Magnetization steps of spins 3/2 on a ring of 12

All 12 sites have spin s = 3/2. H = Σ J Sᵢ·Sⱼ over 12 bonds:
J = 1 on 1–2, 1–12, 2–3, 3–4, 4–5, 5–6, 6–7, 7–8, 8–9, 9–10, 10–11, 11–12
Bound the lowest energy E(S) of each total spin. With M the total Sᶻ, which M are provably the ground state's in H − hM?

Bounds on E(S) are rounded outwards (lower ones down, upper ones up). Gaps, steps and percentages come from the printed numbers.

The polarized state has E(18) = 12×2.25 = 27. A magnon Σ uᵢS⁻ᵢ lowers this by ε if εuᵢ = Σⱼ J sⱼ(uᵢ − uⱼ). Here Σⱼ J sⱼ is 3 on every site, which leads to ε(ε − 3/2)²(ε − 3)²(ε − 9/2)²(ε − 6)(ε² − 6ε + 9/4)² = 0. The largest ε is 6. With each spin split into 2s spins 1/2, magnons are bosons whose hard cores and SᶻSᶻ repulsion (J > 0) only raise the energy, so E(18 − k) ≥ 27 − 6k, and ε is the saturation field. A mode with this ε has u = 1 on {1,3,5,7,9,11} and −1 on {2,4,6,8,10,12}.

For S = 5, split H − 2M into solvable pieces and their symmetry images, whose minima add up to a lower bound. S(A) sums the spins on the sites A, and a ⊗ b → c gives the sizes of two spins and of their sum. M′ is a piece's own M:
  S₁·S₂ − M′ is least at 3/2 ⊗ 3/2 → 0: −3.75 − 1×0 = −3.75 [12 images]
The pieces' fields total 2×1 = 2 on every site. The sum is −12×3.75 = −45, so at M = S, E(S) ≥ −45 + 2S.

A moment bound minimizes ⟨H⟩ requiring only ⟨O†O⟩ ≥ 0 for spin polynomials O of a given degree (at degree 3, scalars and vectors on connected sites), and that S² acts as S(S+1) in the moments used. From degree 2 it also uses two facts about a sector's lowest state: ⟨[H, Sᵢ·Sⱼ×Sₖ]⟩ = 0, and ⟨[O, [H, O]]⟩ ≥ 0 for O = Σ c Sᵢ·Sⱼ. At S = 5 the sizes are 6 (<0.1 s), 126 (0.1 s) and 219 (0.2 s) moments. Certified bounds on E(S), with the pieces retuned for each S:
S | multiplets | magnons ≥ | pieces ≥ | degree 1 ≥ | degree 2 ≥ | degree 3 ≥ | trial ≤
17 | 11 | 21.000 | 21.000 | 5.999 | 20.701 | 20.987 | 21.000
16 | 66 | 15.000 | 15.000 | 0.333 | 14.731 | 15.071 | 15.173
15 | 286 | 9.000 | 9.000 | −5.001 | 9.090 | 9.457 | 9.619
14 | 989 | 3.000 | 3.000 | −10.001 | 3.781 | 4.182 | 4.376
13 | 2871 | −3.000 | −3.000 | −14.667 | −1.195 | −0.771 | −0.552
12 | 7216 | −9.000 | −9.000 | −19.001 | −5.836 | −5.398 | −5.163
11 | 16,016 | −15.000 | −13.000 | −23.001 | −10.140 | −9.695 | −9.452
10 | 31,812 | −21.000 | −17.000 | −26.667 | −14.105 | −13.664 | −13.416
9 | 57,068 | −27.000 | −21.000 | −30.001 | −17.728 | −17.302 | −17.050
8 | 93,016 | −33.000 | −25.000 | −33.001 | −21.007 | −20.604 | −20.351
7 | 138,216 | −39.000 | −29.000 | −35.667 | −23.938 | −23.567 | −23.316
6 | 187,396 | −45.000 | −33.000 | −38.001 | −26.518 | −26.187 | −25.941
5 | 231,308 | −51.000 | −35.000 | −40.001 | −28.744 | −28.458 | −28.221
4 | 258,192 | −57.000 | −36.000 | −41.667 | −30.611 | −30.372 | −30.148
3 | 256,816 | −63.000 | −36.000 | −43.001 | −32.111 | −31.918 | −31.714
2 | 220,286 | −69.000 | −36.000 | −44.001 | −33.234 | −33.081 | −32.910
1 | 149,226 | −75.000 | −36.000 | −44.667 | −33.973 | −33.841 | −33.723
0 | 52,844 | −81.000 | −36.000 | −45.001 | −34.337 | −34.200 | −34.131

Relative to the spectrum's width, about 27 + 34.131 = 61.131, the worst gaps to the trial energies are 77% for magnons (at S = 0), 12% for pieces (at S = 6), 25% for degree 1 (at S = 17), 1.1% for degree 2 (at S = 10) and 0.41% for degree 3 (at S = 8).

M = S is lowest wherever its trial energy − hS is below the lower bound − hS′ of every other spin S′. That proves these steps below saturation:
  M = 0 between h = 0 and −33.841 + 34.131 = 0.29
  M = 1 between h = −33.723 + 34.2 = 0.477 and −33.081 + 33.723 = 0.642
  M = 2 between h = −32.91 + 33.841 = 0.931 and −31.918 + 32.91 = 0.992
  M = 15 between h = 9.619 − 4.182 = 5.437 and 15.071 − 9.619 = 5.452
  M = 16 between h = 15.173 − 9.457 = 5.716 and 21 − 15.173 = 5.827
  M = 17 between h = 21 − 15.071 = 5.929 and 27 − 21 = 6
The widest of these, at M = 0, spans 4.8% of the saturation field. The table leaves M = 3, 4, 5, 6, 7, 8, 9, 10, 11, 12, 13 and 14 undecided. The graph is bipartite, so Lieb–Mattis gives S = 0 at h = 0 without any numerics.